Stacking of close-packed layers, with V₂, V₃, V₄ and V₆

An infinite stack of close-packed layers has each layer in position A, B or C, unlike the one below. Let δₖ be 1 if layers i − k and i have the same position, and 0 otherwise. The energy is the sum over i of w = V₂δ₂ + V₃δ₃ + V₄δ₄ + V₆δ₆. Bound the least energy per layer, E₀, over all sequences, for (V₂, V₃, V₄, V₆) = (−3, −3, −2, 2), (1, 2, 1, 1) and (2, 2, −1, 2).

Call a layer h if its two neighbours have the same position, and c otherwise. Then δ₂ = 1 after h, δ₃ = 1 after cc, δ₄ = 1 after chc, hch or hhh and δ₆ = 1 after ccccc, cchcc, chcch, chchh, chhhc, hcchc, hchch, hchhh, hhchc, hhhch or hhhhh. A sequence is a walk v → v′ on 16 states, the last four symbols, and w(x) is the cost of appending x. For any function u, u(v′) − u(v) telescopes, so E₀ ≥ min [w + u(v′) − u(v)] over all steps. Any cycle's mean cost is an upper bound, and the best u reaches the minimum mean cycle.

For (−3, −3, −2, 2), no step is cheaper than appending h to cchc, so E₀ ≥ −3 − 2 = −5. Let fₖ(v) = min [w + fₖ₋₁(v′)], with f₀ = 0, be the least cost of k steps from v.

v | w(c) | w(h) | f₁ | f₂ | f₃ | f₄ | f₅ | f₆ | f₇ | f₈
cccc | −1 | −3 | −3 | −6 | −11 | −16 | −19 | −22 | −25 | −28
ccch | −2 | −3 | −3 | −8 | −13 | −16 | −19 | −22 | −25 | −28
cchc | −1 | −5 | −5 | −7 | −10 | −14 | −17 | −20 | −24 | −29
cchh | 0 | −5 | −5 | −10 | −13 | −16 | −19 | −22 | −25 | −29
chcc | −3 | −1 | −3 | −6 | −9 | −14 | −19 | −22 | −25 | −28
chch | −2 | −1 | −2 | −5 | −9 | −12 | −15 | −19 | −24 | −27
chhc | −3 | −5 | −5 | −8 | −11 | −16 | −19 | −22 | −25 | −28
chhh | 2 | −5 | −5 | −8 | −11 | −14 | −17 | −20 | −24 | −27
hccc | −3 | −3 | −3 | −6 | −11 | −16 | −19 | −22 | −25 | −28
hcch | 0 | −3 | −3 | −8 | −13 | −16 | −19 | −22 | −25 | −28
hchc | −3 | −3 | −3 | −6 | −9 | −12 | −17 | −22 | −25 | −28
hchh | 0 | −3 | −3 | −8 | −11 | −14 | −17 | −20 | −23 | −27
hhcc | −3 | −3 | −3 | −6 | −11 | −16 | −19 | −22 | −25 | −28
hhch | 0 | −3 | −3 | −6 | −11 | −14 | −17 | −20 | −23 | −26
hhhc | −3 | −3 | −3 | −6 | −9 | −14 | −19 | −22 | −25 | −28
hhhh | 0 | −3 | −3 | −6 | −9 | −12 | −15 | −19 | −22 | −25

Cutting the walk into free pieces of k steps gives E₀ ≥ min fₖ/k = −5, −5, −13/3, −4, −19/5, −11/3, −25/7, −29/8. Karp's algorithm finds the cycle (cchhhh) = 18R, which gives E₀ ≤ −19/6, leaving gaps of 73%, 73%, 47%, 33%, 25%, 20%, 16%, 18%. Gaps are relative to the full range of the energy per layer, from the minimum to the maximum mean cycle, 5/2. Take u = min [fₖ + (19/6)k] over k = 0 to 8. Then no excess Δ = w + u(v′) − u(v) + 19/6 is negative:

v | u | Δ(c) | Δ(h)
cccc | −10/3 | 13/6 | 0
ccch | −7/2 | 1 | 0
cchc | −11/3 | 8/3 | 0
cchh | −11/3 | 7/2 | 0
chcc | −19/6 | 0 | 11/6
chch | −11/6 | 0 | 7/3
chhc | −10/3 | 1/6 | 0
chhh | −11/6 | 23/6 | 0
hccc | −10/3 | 1/6 | 0
hcch | −7/2 | 3 | 0
hchc | −3 | 0 | 4/3
hchh | −5/3 | 3/2 | 0
hhcc | −10/3 | 1/6 | 0
hhch | −3/2 | 5/3 | 0
hhhc | −19/6 | 0 | 11/6
hhhh | 0 | 0 | 1/6

Δ vanishes along hhhh → hhhc → hhcc → hcch → cchh → chhh → hhhh, which repeats (cchhhh), the polytype 18R with layers ABCACACABCBCBCABAB, so E₀ = (4V₂ + V₃ + 2V₄)/6 = −19/6. No other cycle ties. A cheapest fault, …(cchhhh) h (cchhhh)…, pays 1/6 on hhhh → hhhh. Now vary V₃ alone. As E₀ is concave, certificates at the crossings and limits (not shown) prove the whole table.

a ground state | E₀ | range
(c) = 3C | 2 + V₃ | V₃ ≤ −13/2
(cccchch) = 7H | (3V₃ − 12)/7 | −13/2 ≤ V₃ ≤ −16/3
(cccchhhh) = 24R | (3V₃ − 16)/8 | −16/3 ≤ V₃ ≤ −16/5
(cchhhh) = 18R | (V₃ − 16)/6 | −16/5 ≤ V₃ ≤ −2
(h) = 2H | −3 | V₃ ≥ −2

For (1, 2, 1, 1), no step is cheaper than appending c to cchh, so E₀ ≥ 0.

v | w(c) | w(h) | f₁ | f₂ | f₃ | f₄
cccc | 3 | 1 | 1 | 2 | 2 | 4
ccch | 1 | 1 | 1 | 1 | 3 | 4
cchc | 3 | 2 | 2 | 3 | 4 | 6
cchh | 0 | 2 | 0 | 2 | 3 | 3
chcc | 2 | 2 | 2 | 3 | 3 | 4
chch | 1 | 2 | 1 | 2 | 4 | 5
chhc | 2 | 2 | 2 | 3 | 3 | 4
chhh | 1 | 2 | 1 | 2 | 4 | 5
hccc | 2 | 1 | 1 | 2 | 2 | 4
hcch | 2 | 1 | 1 | 1 | 3 | 4
hchc | 2 | 3 | 2 | 4 | 5 | 5
hchh | 0 | 3 | 0 | 2 | 3 | 3
hhcc | 2 | 1 | 1 | 2 | 2 | 4
hhch | 2 | 1 | 1 | 1 | 3 | 4
hhhc | 2 | 3 | 2 | 3 | 4 | 4
hhhh | 0 | 3 | 0 | 2 | 3 | 4

So E₀ ≥ min fₖ/k = 0, 1/2, 2/3, 3/4. Karp's algorithm finds the cycle (chh) = 9R, which gives E₀ ≤ 1, leaving gaps of 50%, 25%, 17%, 13%. Gaps are relative to the full range, 2. Take u = min [fₖ − k] over k = 0 to 4. Then no excess Δ = w + u(v′) − u(v) − 1 is negative:

v | u | Δ(c) | Δ(h)
cccc | −1 | 2 | 0
ccch | −1 | 1 | 0
cchc | 0 | 2 | 1
cchh | −1 | 0 | 2
chcc | 0 | 0 | 0
chch | 0 | 0 | 0
chhc | 0 | 0 | 0
chhh | 0 | 0 | 0
hccc | −1 | 1 | 0
hcch | −1 | 2 | 0
hchc | 0 | 1 | 2
hchh | −1 | 0 | 3
hhcc | −1 | 1 | 0
hhch | −1 | 2 | 0
hhhc | 0 | 0 | 1
hhhh | −1 | 0 | 2

Δ vanishes along hchh → chhc → hhch → hchh, which repeats (chh), the polytype 9R with layers ABCBCACAB, so E₀ = (2V₂ + V₄)/3 = 1. Other cycles, such as (cchh) = 12R, have no excess either. In all, 7 steps on 6 states lie on such cycles. The largest eigenvalue of their adjacency matrix is the root 1.2207 of x⁴ − x − 1, whose logarithm, 0.199, is the residual entropy per layer. Now vary V₄ alone.

a ground state | E₀ | range
(ch) = 4H | 1 + V₄ | V₄ ≤ −1/2
(chh) = 9R | (2 + V₄)/3 | −1/2 ≤ V₄ ≤ 1
(cchh) = 12R | 1 | V₄ ≥ 1

For (2, 2, −1, 2), no step is cheaper than appending c to ccch, so E₀ ≥ −1.

v | w(c) | w(h) | f₁ | f₂ | f₃ | f₄ | f₅
cccc | 4 | 2 | 2 | 1 | 2 | 1 | 3
ccch | −1 | 2 | −1 | 0 | −1 | 1 | 1
cchc | 4 | 1 | 1 | 0 | 2 | 2 | 4
cchh | 0 | 1 | 0 | 1 | 2 | 3 | 4
chcc | 2 | 4 | 2 | 4 | 3 | 4 | 3
chch | −1 | 4 | −1 | 1 | 1 | 3 | 3
chhc | 2 | 1 | 1 | 2 | 3 | 4 | 5
chhh | 2 | 1 | 1 | 1 | 3 | 5 | 6
hccc | 2 | 2 | 2 | 1 | 2 | 1 | 3
hcch | 1 | 2 | 1 | 2 | 1 | 3 | 3
hchc | 2 | 3 | 2 | 2 | 4 | 4 | 6
hchh | 0 | 3 | 0 | 1 | 2 | 3 | 4
hhcc | 2 | 2 | 2 | 3 | 3 | 3 | 3
hhch | 1 | 2 | 1 | 2 | 3 | 4 | 5
hhhc | 2 | 3 | 2 | 4 | 5 | 5 | 5
hhhh | 0 | 3 | 0 | 2 | 4 | 5 | 5

So E₀ ≥ min fₖ/k = −1, 0, −1/3, 1/4, 1/5. Karp's algorithm finds the cycle (ccchch) = 18R, which gives E₀ ≤ 5/6, leaving gaps of 58%, 26%, 37%, 18%, 20%. Gaps are relative to the full range, 19/6. Take u = min [fₖ − (5/6)k] over k = 0 to 5. Then no excess Δ = w + u(v′) − u(v) − 5/6 is negative:

v | u | Δ(c) | Δ(h)
cccc | −7/3 | 19/6 | 0
ccch | −7/2 | 0 | 23/6
cchc | −5/3 | 11/3 | 0
cchh | −5/6 | 0 | 1/3
chcc | −7/6 | 0 | 17/6
chch | −11/6 | 0 | 25/6
chhc | 0 | 0 | 1/6
chhh | −2/3 | 11/6 | 0
hccc | −7/3 | 7/6 | 0
hcch | −3/2 | 0 | 11/6
hchc | 0 | 0 | 1/3
hchh | −5/6 | 0 | 7/3
hhcc | −7/6 | 0 | 5/6
hhch | 0 | 1/6 | 1/3
hhhc | 0 | 0 | 13/6
hhhh | −5/6 | 0 | 13/6

Δ vanishes along chch → hchc → chcc → hccc → ccch → cchc → chch, which repeats (ccchch), the polytype 18R with layers ABCABACABCACBCABCB, so E₀ = (2V₂ + 2V₃ + 3V₄)/6 = 5/6. No other cycle ties. A cheapest fault, …(ccchch) ch (ccchch)…, pays 1/3 on hchc → chch. Now vary V₃ alone.

a ground state | E₀ | range
(c) = 3C | 2 + V₃ | V₃ ≤ −7/2
(cccch) = 10H | (3 + 3V₃)/5 | −7/2 ≤ V₃ ≤ −8/3
(cccchch) = 7H | (1 + 3V₃)/7 | −8/3 ≤ V₃ ≤ 1/4
(ccchch) = 18R | (1 + 2V₃)/6 | 1/4 ≤ V₃ ≤ 5/2
(ch) = 4H | 1 | V₃ ≥ 5/2